Blume–Emery–Griffiths model on the rhombohedral lattice of chains, with J₁, J₂, J₃, J₄, K₁ and D

The infinite rhombohedral lattice of chains consists of the integer points (x, y, z) with x − y ≡ z mod 3, with metric R² = 10x² + 10xy + 10y² + z². Each site has a spin S = 0 or ±1, and H = Σ J SᵢSⱼ + Σ K Sᵢ²Sⱼ² + Σ D Sᵢ², counting each pair once, with couplings labelled by symmetry class.

class | R² | example | pairs per site
1 | 9 | (0,0,0) to (0,0,3) | 1
2 | 11 | (0,0,0) to (1,0,1) | 3
3 | 14 | (0,0,0) to (0,1,2) | 3
4 | 26 | (0,0,0) to (1,0,4) | 3

Bound the ground-state energy per site, E₀, for (J₁, J₂, J₃, J₄, K₁, D) = (20, −11, 2, 8, −8, 45), (−6, 3, −1, 2, 5, 1) and (3, 2, 2, 1, −1, 4).

With spatial averages Q = ⟨S²⟩, C = ⟨SᵢSⱼ⟩ and X = ⟨Sᵢ²Sⱼ²⟩, the energy per site is E = J₁C₁ + 3J₂C₂ + 3J₃C₃ + 3J₄C₄ + K₁X₁ + DQ. An inequality that holds in every state of a small cluster can be averaged over all the cluster's symmetry images. That makes it a linear constraint on these moments in any configuration, periodic or not. Below, a, b, c, … are the values on a cluster's sites, in order, and brackets give the classes of their pairs. Each step adds a constraint that the last optimum violates, and minimizes E again. The steps were picked from a wider search, with the final certificate known.

For (20, −11, 2, 8, −8, 45), E = 45Q + 20C₁ − 33C₂ + 6C₃ + 24C₄ − 8X₁. Term by term, E ≥ −91 at the moments (Q, C₁, C₂, C₃, C₄, X₁) = (0, −1, 1, −1, −1, 1).
On the pair a (0,0,0), b (1,0,1) [in class 2], the integer N = a−b has ⟨N⟩ = 0 and ⟨N²⟩ = 2Q − 2C₂, so N(N−1) ≥ 0 gives L₁ = Q − C₂ ≥ 0. It was −1 at the last optimum; now linear programming gives E ≥ −58 at (0, −1, 0, −1, −1, 1).
On (0,0,0), (1,0,4) [in class 4], a² + b² + 2ab ≥ 0 in all 3² states, so L₂ = Q + C₄ ≥ 0. It was −1; now E ≥ −46 at (1, −1, 1, −1, −1, 1).
On the triangle a (0,0,0), b (1,0,1), c (0,1,2) [ab, bc in class 2; ac in 3], −ab + ac − bc ≥ −1 in all 3³ states, so L₃ = 1 − 2C₂ + C₃ ≥ 0. It was −2; now E ≥ −34 at (0, −1, 0, −1, 0, 1).
On (0,0,0), (0,0,3) [in class 1], a² + b² − 2a²b² ≥ 0 in all 3² states, so L₄ = Q − X₁ ≥ 0. It was −1, but (1, −1, 1, 1, −1, 1) still reaches −34.
On (0,0,0), (1,0,1), (0,0,3) [ac in 1; ab in 2; bc in 3], a² + c² − ab + ac − bc − a²c² ≥ 0 in all 3³ states, so L₅ = 2Q + C₁ − C₂ − C₃ − X₁ ≥ 0. It was −2; now E ≥ −26 at (0, −1, 0, −1, 0, 0).
On the sites of L₄, ab + a²b² ≥ 0 in all 3² states, so L₆ = C₁ + X₁ ≥ 0. It was −1; now E ≥ −20 at (1, −1, 1/3, −1/3, −1, 1).
On (1,0,−2), (0,0,0), (0,1,2) [ab, bc in 3; ac in 4], a² + c² + ab + 2ac + bc ≥ 0 in all 3³ states, so L₇ = Q + C₃ + C₄ ≥ 0. It was −1/3; now E ≥ −33/2 at (1, −3/4, 1/2, 0, −1, 3/4).
On the sites of L₄, −a² − b² + a²b² ≥ −1 in all 3² states, so L₈ = 1 − 2Q + X₁ ≥ 0. It was −1/4; now E ≥ −59/4 at (3/4, −1/2, 1/2, 0, −3/4, 1/2).
The certificate is E + 59/4 = (33/4)L₂ + (31/4)L₃ + (35/2)L₅ + (5/2)L₆ + (63/4)L₇ + 7L₈, in which no term is negative. From above, a search of periodic cells suggests S = 0 where z ≡ 0, 4 mod 8; S = −1 for 1, 2, 3; otherwise S = +1 (8-site cell). Per cell SᵢSⱼ sums to −4 over 8, 12 over 24, 0 over 24 and −18 over 24 pairs, which matches the optimum, so E₀ = −59/4.
Relative to the ordering energy (a uniformly random configuration’s energy minus this one’s), 238/9 + 59/4 = 1483/36, the gap went 185%, 105%, 76%, 47%, 47%, 27%, 13%, 4.2%, 0, and dropping one constraint reopens it to 4.7% (L₂), 18% (L₃), 47% (L₅), 3.0% (L₆), 13% (L₇) or 4.2% (L₈). For general couplings the multipliers are (3J₄ + 6K₁ + 3D − 6J₁ − 6J₂ − 12J₃)/4 on L₂, (2K₁ + D − 2J₁ − 6J₂ − 3J₄)/4 on L₃, (2J₁ + 3J₄ − 2K₁ − D)/2 on L₅, (2K₁ + D − 3J₄)/2 on L₆, (6J₁ + 6J₂ + 12J₃ + 9J₄ − 6K₁ − 3D)/4 on L₇ and J₁ + 3J₄ − K₁ − D on L₈. Varying J₃ alone, the proof holds for −13/4 ≤ J₃ ≤ 19/4. Above 19/4 the structure is beaten by S = 0 where z ≡ 0 mod 7; S = −1 for 4, 5, 6; otherwise S = +1 (7-site cell), with moments (6/7, −5/7, 3/7, −1/7, −5/7, 5/7).

For (−6, 3, −1, 2, 5, 1), E = Q − 6C₁ + 9C₂ − 3C₃ + 6C₄ + 5X₁. With L₁ to L₈, E ≥ −41/2 at (1/2, 1, −1, 1, −1/2, 0).
On (0,0,0), (0,1,2) [in class 3], (a−b)(a−b−1) ≥ 0 gives L₉ = Q − C₃ ≥ 0. It was −1/2; now E ≥ −19 at (1/2, 1, −1, 1/2, −1/2, 0).
On the sites of L₄, −ab + a²b² ≥ 0 in all 3² states, so L₁₀ = −C₁ + X₁ ≥ 0. It was −1; now E ≥ −18 at (1, 1, −1, 1, −1, 1).
On the sites of L₅, (2a+b−3c)(2a+b−3c−1) ≥ 0 gives L₁₁ = 7Q − 6C₁ + 2C₂ − 3C₃ ≥ 0. It was −4; now E ≥ −14 at (1, 5/6, −1, 0, −1, 1).
On the sites of L₅, a² + c² + ab − ac − bc − a²c² ≥ 0 in all 3³ states, so L₁₂ = 2Q − C₁ + C₂ − C₃ − X₁ ≥ 0. It was −5/6; now E ≥ −23/2 at (1/2, 0, −1, 0, −1/2, 0).
On the sites of L₃, ab + ac + bc ≥ −1 in all 3³ states, so L₁₃ = 1 + 2C₂ + C₃ ≥ 0. It was −1; now E ≥ −19/2 at (1/2, 0, −2/3, 1/3, −1/2, 0).
On the sites of L₁, a² + b² + 2ab ≥ 0 in all 3² states, so L₁₄ = Q + C₂ ≥ 0. It was −1/6; now E ≥ −46/5 at (3/5, 1/5, −3/5, 1/5, −3/5, 1/5).
On the sites of L₇, a² + c² − ab + 2ac − bc ≥ 0 in all 3³ states, so L₁₅ = Q − C₃ + C₄ ≥ 0. It was −1/5; now E ≥ −35/4 at (3/4, 1/2, −1/2, 0, −3/4, 1/2).
The certificate is E + 35/4 = (15/8)L₇ + 6L₈ + (5/2)L₁₀ + (7/2)L₁₂ + (11/4)L₁₃ + (33/8)L₁₅. Take S = 0 where z ≡ 0, 4 mod 8; S = −1 for 1, 3, 6; otherwise S = +1 (8-site cell). Per cell SᵢSⱼ sums to 4 over 8, −12 over 24, 0 over 24 and −18 over 24 pairs, which matches the optimum, so E₀ = −35/4.
Relative to the ordering energy, 26/9 + 35/4 = 419/36, the gap went 101%, 88%, 79%, 45%, 24%, 6.4%, 3.9%, 0, and dropping one constraint reopens it to 19% (L₈), 7.7% (L₁₀), 15% (L₁₂), 7.9% (L₁₃) or 3.9% (L₁₅). Dropping just L₇ costs nothing. The simpler choice of S = 0 where z ≡ 0 mod 5; S = −1 for 1, 3; otherwise S = +1 (5-site cell) has moments (4/5, 1/5, −3/5, 1/5, −3/5, 3/5), so the certificate's nonzero terms are L₇ = 2/5 and L₁₀ = 2/5, and it lies (15/8)·(2/5) + (5/2)·(2/5) = 7/4 above the lower bound.

For (3, 2, 2, 1, −1, 4), E = 4Q + 3C₁ + 6C₂ + 6C₃ + 3C₄ − X₁. With L₁ to L₁₅, E ≥ −6 at (1, −1, −1/2, 0, −1, 1).
On a (0,1,−1), b (0,0,0), c (1,0,1), d (0,1,2), e (0,0,3), add these lines, whose means follow the arrows:
  a² + b² + d² + e² → 4Q
  ad + be → 2C₁
  ab + bc + cd + de → 4C₂
  ac + bd + ce → 3C₃
  ae → C₄
  −(a²d² + b²e²) → −2X₁
Over 3⁵ states the least sum is 0, so L₁₆ = 4Q + 2C₁ + 4C₂ + 3C₃ + C₄ − 2X₁ ≥ 0. It was −3; now E ≥ −7/4 at (1/2, 0, −3/8, 0, −1/2, 0).
On the sites of L₁₆, add:
  2(a² + e²) → 4Q
  2(ad + be) → 4C₁
  2(ab + de) + bc + cd → 6C₂
  2(ac + ce) + bd → 5C₃
  4ae → 4C₄
Over 3⁵ states the least sum is −1, so L₁₇ = 1 + 4Q + 4C₁ + 6C₂ + 5C₃ + 4C₄ ≥ 0. It was −5/4, but (1/2, 0, −1/16, −5/8, 1/8, 0) still reaches −7/4.
On the sites of L₇, ab + ac + bc ≥ −1 in all 3³ states, so L₁₈ = 1 + 2C₃ + C₄ ≥ 0. It was −1/8; now E ≥ −5/3 at (1/2, 0, −1/9, −5/9, 1/9, 0).
On a (1,0,−2), b (0,1,−1), c (0,0,0), d (1,0,1), e (0,1,2), f (0,0,3), add:
  5(a² + f²) + 4(b² + e²) + 3(c² + d²) → 24Q
  8be + 3(ad + cf) → 14C₁
  8(bc + de) + 6(ab + cd + ef) → 34C₂
  8(bd + ce) + 7(ac + df) → 30C₃
  6(ae + bf) → 12C₄
  −3(a²d² + c²f²) → −6X₁
Over 3⁶ states the least sum is −4, so L₁₉ = 2 + 12Q + 7C₁ + 17C₂ + 15C₃ + 6C₄ − 3X₁ ≥ 0. It was −14/9; now E ≥ −3/2 at (1, 1/2, −1/2, 0, −1, 1).
The certificate is E + 3/2 = (1/3)L₈ + (5/12)L₁₆ + (1/4)L₁₇ + (1/2)L₁₈ + (1/6)L₁₉ + (1/12)(1 + C₄). Take S = −1 where z ≡ 0, 1, 3, 6 mod 8; otherwise S = +1 (8-site cell). Per cell SᵢSⱼ sums to 4 over 8, −12 over 24, 0 over 24 and −24 over 24 pairs, which matches the optimum, so E₀ = −3/2.
Relative to the ordering energy, 20/9 + 3/2 = 67/18, the gap went 121%, 6.7%, 6.7%, 4.5%, 0, and dropping one constraint reopens it to 1.4% (L₈), 5.3% (L₁₆), 4.2% (L₁₇), 3.2% (L₁₈) or 4.5% (L₁₉). As X₁ = 1 − (2/3)L₈ − (13/12)L₁₆ + (1/4)L₁₇ − (1/4)L₁₈ + (1/6)L₁₉ − (2/3)(1 + C₄), and X₁ ≤ 1 always, any configuration within ε of E₀ has 1 − 8ε ≤ X₁ ≤ 1.

The searches whose results were kept took 0.5 s.